Borromean windows of AABB and its parts, in Morse wells

Particles move in the three-dimensional continuum at zero total momentum, with H = Σkᵢpᵢ² + gΣxᵢⱼ v(rᵢⱼ), p = −i∇ and v(r) = 2 exp(−2r) − exp(−r). Here k = ħ²/2m is 1/2 for A and 1 for B, and x is 0.53 for AA, 1 for AB and 1.1 for BB. Like particles are bosons. For AAB, ABB and AABB, numbered as written, bound the critical g above which H has negative spectrum. Which can be bound while none of their parts is?

Bounds are rounded outwards (lower ones down, upper ones up), which can only narrow a proved window. The table's ratios come from the printed bounds, and are also rounded outwards.

Counting nodes at zero energy shows that p² + gv first binds at g₀ ∈ [2.3818, 2.3819]. So a pair binds at g₀(kᵢ + kⱼ)/x, which is in [4.493, 4.495] for AA, [3.572, 3.573] for AB and [4.330, 4.331] for BB.
If the kinetic energy T is at least Σaᵢⱼpᵢⱼ², with each pᵢⱼ conjugate to rᵢⱼ, then H ≥ 0 for g ≤ g₀ min(a/x). The naive shares (kᵢ + kⱼ)/(number of bodies − 1) drop each pair's overall motion, and Hall and Post's (kᵢ + kⱼ)(mᵢ + mⱼ)/Σm do not. Better still, take a simplex with squared edges Dᵢⱼ, put (Dⱼₗ − Dᵢₗ)/2Dᵢⱼ of each spectator's pₗ into pᵢⱼ, match T whenever pᵢ = −pⱼ and the rest vanish, and tune D until a is nearly proportional to x. Shares and their equations are exact rationals, used unrounded, and decimals of a/x are rounded down. In the other direction, a trial state has negative energy above g = ⟨T⟩/⟨−Σxv⟩.

AAB. For AA and AB, the naive a/x = (0.9433, 3/4) gives 1.786, and Hall and Post's (1.509, 9/10) gives 2.143. Edges D₁₂ = 11 and D₁₃ = 12 give p₁₂ = (p₁ − p₂)/2 and p₁₃ = (p₁ − p₃)/2 + (1/24)p₂. Matching needs
a₁₂ + (121/288) a₁₃ = 1
(1/4) a₁₂ + (745/576) a₁₃ = 3/2
so T = (764/1369) p₁₂² + (1440/1369) (p₁₃² + p₂₃²). Now a/x ≥ (1.052, 1.051), and nothing binds up to 2.503.

ABB. For AB and BB, the naive a/x = (3/4, 10/11) gives 1.786, and Hall and Post's (9/8, 10/11) gives 2.165. Edges D₁₂ = 24 and D₂₃ = 30 give p₁₂ = (p₁ − p₂)/2 + (1/8)p₃ and p₂₃ = (p₂ − p₃)/2. Matching needs
(73/64) a₁₂ + (1/4) a₂₃ = 3/2
(25/32) a₁₂ + a₂₃ = 2
so T = (128/121) (p₁₂² + p₁₃²) + (142/121) p₂₃². Now a/x ≥ (1.057, 1.066), and nothing binds up to 2.517.

AABB. For AA, AB and BB, the naive a/x = (0.6289, 1/2, 20/33) gives 1.190, and Hall and Post's (1.257, 3/4, 20/33) gives 1.443. Edges D₁₂ = 48, D₁₃ = 56 and D₃₄ = 67 give p₁₂ = (p₁ − p₂)/2, p₁₃ = (p₁ − p₃)/2 + (1/14)p₂ + (11/112)p₄ and p₃₄ = (p₃ − p₄)/2. Matching needs
a₁₂ + (36/49) a₁₃ = 1
(1/4) a₁₂ + 1.4887 a₁₃ + (1/4) a₃₄ ≈ 1.5
1.4314 a₁₃ + a₃₄ ≈ 2
so T ≈ 0.4182 p₁₂² + 0.7919 (p₁₃² + p₁₄² + p₂₃² + p₂₄²) + 0.8665 p₃₄². Now a/x ≥ (0.7891, 0.7918, 0.7877), and nothing binds up to 1.876.

Sums of correlated Gaussians (their number and time in brackets) give upper bounds. The last column is the critical g relative to the g at which one of the cluster's pairs first binds, so it is at most 1.
cluster | critical g ≥ | ≤, small basis | ≤, large basis | ratio
AAB | 2.503 | 3.008 (8, 0.1 s) | 2.985 (32, 1.9 s) | [0.700, 0.836]
ABB | 2.517 | 3.034 (8, 0.2 s) | 3.009 (32, 2.4 s) | [0.704, 0.843]
AABB | 1.876 | 2.395 (10, 1 s) | 2.383 (48, 20 s) | [0.525, 0.668]
AAB is bound with no bound part for 2.985 < g ≤ 3.572. ABB is bound with no bound part for 3.009 < g ≤ 3.572. AABB is bound with no bound part for 2.383 < g ≤ 2.503.